The hyperfine ground state of a colour centre with 19 nuclei

A spin 3/2, S₁, has H = Σ A S₁·I (model values, MHz) with 1 × ¹⁴N (I = 1, A = 50), 2 × ¹³C (I = 1/2, A = 40), 3 × ¹³C (I = 1/2, A = 24), 2 × ¹³C (I = 1/2, A = 20), 2 × ¹³C (I = 1/2, A = 15), 3 × ¹³C (I = 1/2, A = 12) and 6 × ¹³C (I = 1/2, A = −10). Bound the lowest energy E₀.

Bounds are rounded outwards (lower ones down, upper ones up), term by term in the sums for δ. Errors come from the printed bounds.

E₀ is at least the sum of the minima of H's parts, and for spins a ≤ b a dot product lies between −a(b+1) and ab. Nucleus by nucleus, E₀ ≥ −50×1×(3/2 + 1) − 2×40×(1/2)×(3/2 + 1) − 3×24×(1/2)×(3/2 + 1) − 2×20×(1/2)×(3/2 + 1) − 2×15×(1/2)×(3/2 + 1) − 3×12×(1/2)×(3/2 + 1) − 6×10×(3/2)×(1/2) = −492.5.

Call the groups' total spins S₂ to S₈. A star of bonds has no sign problem, so by Perron–Frobenius the ground state has each at its largest size, K = 1 for S₂, 2×1/2 = 1 for S₃, 3×1/2 = 3/2 for S₄, 2×1/2 = 1 for S₅, 2×1/2 = 1 for S₆, 3×1/2 = 3/2 for S₇ and 6×1/2 = 3 for S₈. Lieb–Mattis gives its total spin, S = |1 + 1 + 3/2 + 1 + 1 + 3/2 − 3 − 3/2| = 5/2. The collinear state gives E₀ ≤ −(3/2)×(50×1 + 40×1 + 24×3/2 + 20×1 + 15×1 + 12×3/2 + 10×3) = −313.5, and group by group E₀ ≥ −50×1×(3/2 + 1) − 40×1×(3/2 + 1) − 24×(3/2)×(3/2 + 1) − 20×1×(3/2 + 1) − 15×1×(3/2 + 1) − 12×(3/2)×(3/2 + 1) − 10×(3/2)×3 = −492.5.

Slice the couplings into nested layers, each with one coupling to a sum of spins S(…):
  10 S₁·S₂ ≥ −10×1×(3/2 + 1) = −25
  16 S₁·S(2,3) ≥ −16×(3/2)×(2 + 1) = −72
  4 S₁·S(2,3,4) ≥ −4×(3/2)×(7/2 + 1) = −27
  5 S₁·S(2,3,4,5) ≥ −5×(3/2)×(9/2 + 1) = −41.25
  3 S₁·S(2…6) ≥ −3×(3/2)×(11/2 + 1) = −29.25
  12 S₁·S(2…7) ≥ −12×(3/2)×(7 + 1) = −144
  −10 S₁·S₈ ≥ −10×(3/2)×3 = −45
So E₀ ≥ −383.5.

The negative couplings give at least −45, and the positive ones can be treated better. Split S₁ into 3 spins 1/2, and minimize each alone. For spin 1/2 and A > 0 the ground state has every group up and the central spin down, mixed with single flip-flops. Its energy is −ΣAK/2 − δ, where the secular equation reads δ = Σ A²K/(2ΣAK + 2δ − A). Here 2ΣAK = 358 and A²K = 50²×1 = 2500, 40²×1 = 1600, 24²×3/2 = 864, 20²×1 = 400, 15²×1 = 225, 12²×3/2 = 216. The right side falls with δ, so upper and lower bounds alternate, starting from half the largest A:
  δ ≤ 25 gives δ ≥ 2500/358 + 1600/368 + 864/384 + 400/388 + 225/393 + 216/396 ≥ 6.98 + 4.34 + 2.25 + 1.03 + 0.57 + 0.54 = 15.71
  δ ≥ 15.71 gives δ ≤ 2500/339.42 + 1600/349.42 + 864/365.42 + 400/369.42 + 225/374.42 + 216/377.42 ≤ 7.37 + 4.58 + 2.37 + 1.09 + 0.61 + 0.58 = 16.6
  δ ≤ 16.6 gives δ ≥ 2500/341.2 + 1600/351.2 + 864/367.2 + 400/371.2 + 225/376.2 + 216/379.2 ≥ 7.327 + 4.555 + 2.352 + 1.077 + 0.598 + 0.569 = 16.478
  δ ≥ 16.478 gives δ ≤ 2500/340.956 + 1600/350.956 + 864/366.956 + 400/370.956 + 225/375.956 + 216/378.956 ≤ 7.333 + 4.559 + 2.355 + 1.079 + 0.599 + 0.57 = 16.495
So E₀ ≥ −45 − 3×(358/4 + 16.495) = −362.985.

From above, couple spins of sizes a and b to c (a ⊗ b → c), step by step. In a coupled state Sᵢ acts as gᵢS(X) (projection theorem), with g = 1 at first. Joining X to Y adds the energy G times the product S(X)·S(Y), where G = Σ A gᵢgⱼ over the bonds between them:
  Align S(1,8) to 9/2: g = 1/3 for spin 3/2 and 2/3 for spin 3, inner bonds −10×4.5 = −45.
  Align S(2…7) to 7: g = 1/7 for spin 1 and 3/14 for spin 3/2.
  S(1,8) with S(2…7), 9/2 ⊗ 7 → 5/2: product (8.75 − 24.75 − 56)/2 = −36, G = 50×(1/7)×(1/3) + 40×(1/7)×(1/3) + 24×(3/14)×(1/3) + 20×(1/7)×(1/3) + 15×(1/7)×(1/3) + 12×(3/14)×(1/3) = 179/21, energy −2148/7.
So E₀ ≤ −45 − 2148/7 = −2463/7, with S = 5/2.

Diagonalizing 3336 states certifies −359.57 ≤ E₀ ≤ −359.56 MHz. Measured from the upper end, and relative to the 46.06 that it gains below the collinear state, the errors are 289% for nuclei, 289% for groups, 52% for layers, 7.4% for δ and 17% for the coupled state. At total Sᶻ = 5/2, ⟨Sᶻ⟩ ≈ −1.026 for S₁, 0.737 for S₂, 0.761 for S₃, 1.209 for S₄, 0.820 for S₅, 0.843 for S₆, 1.291 for S₇ and −2.135 for S₈.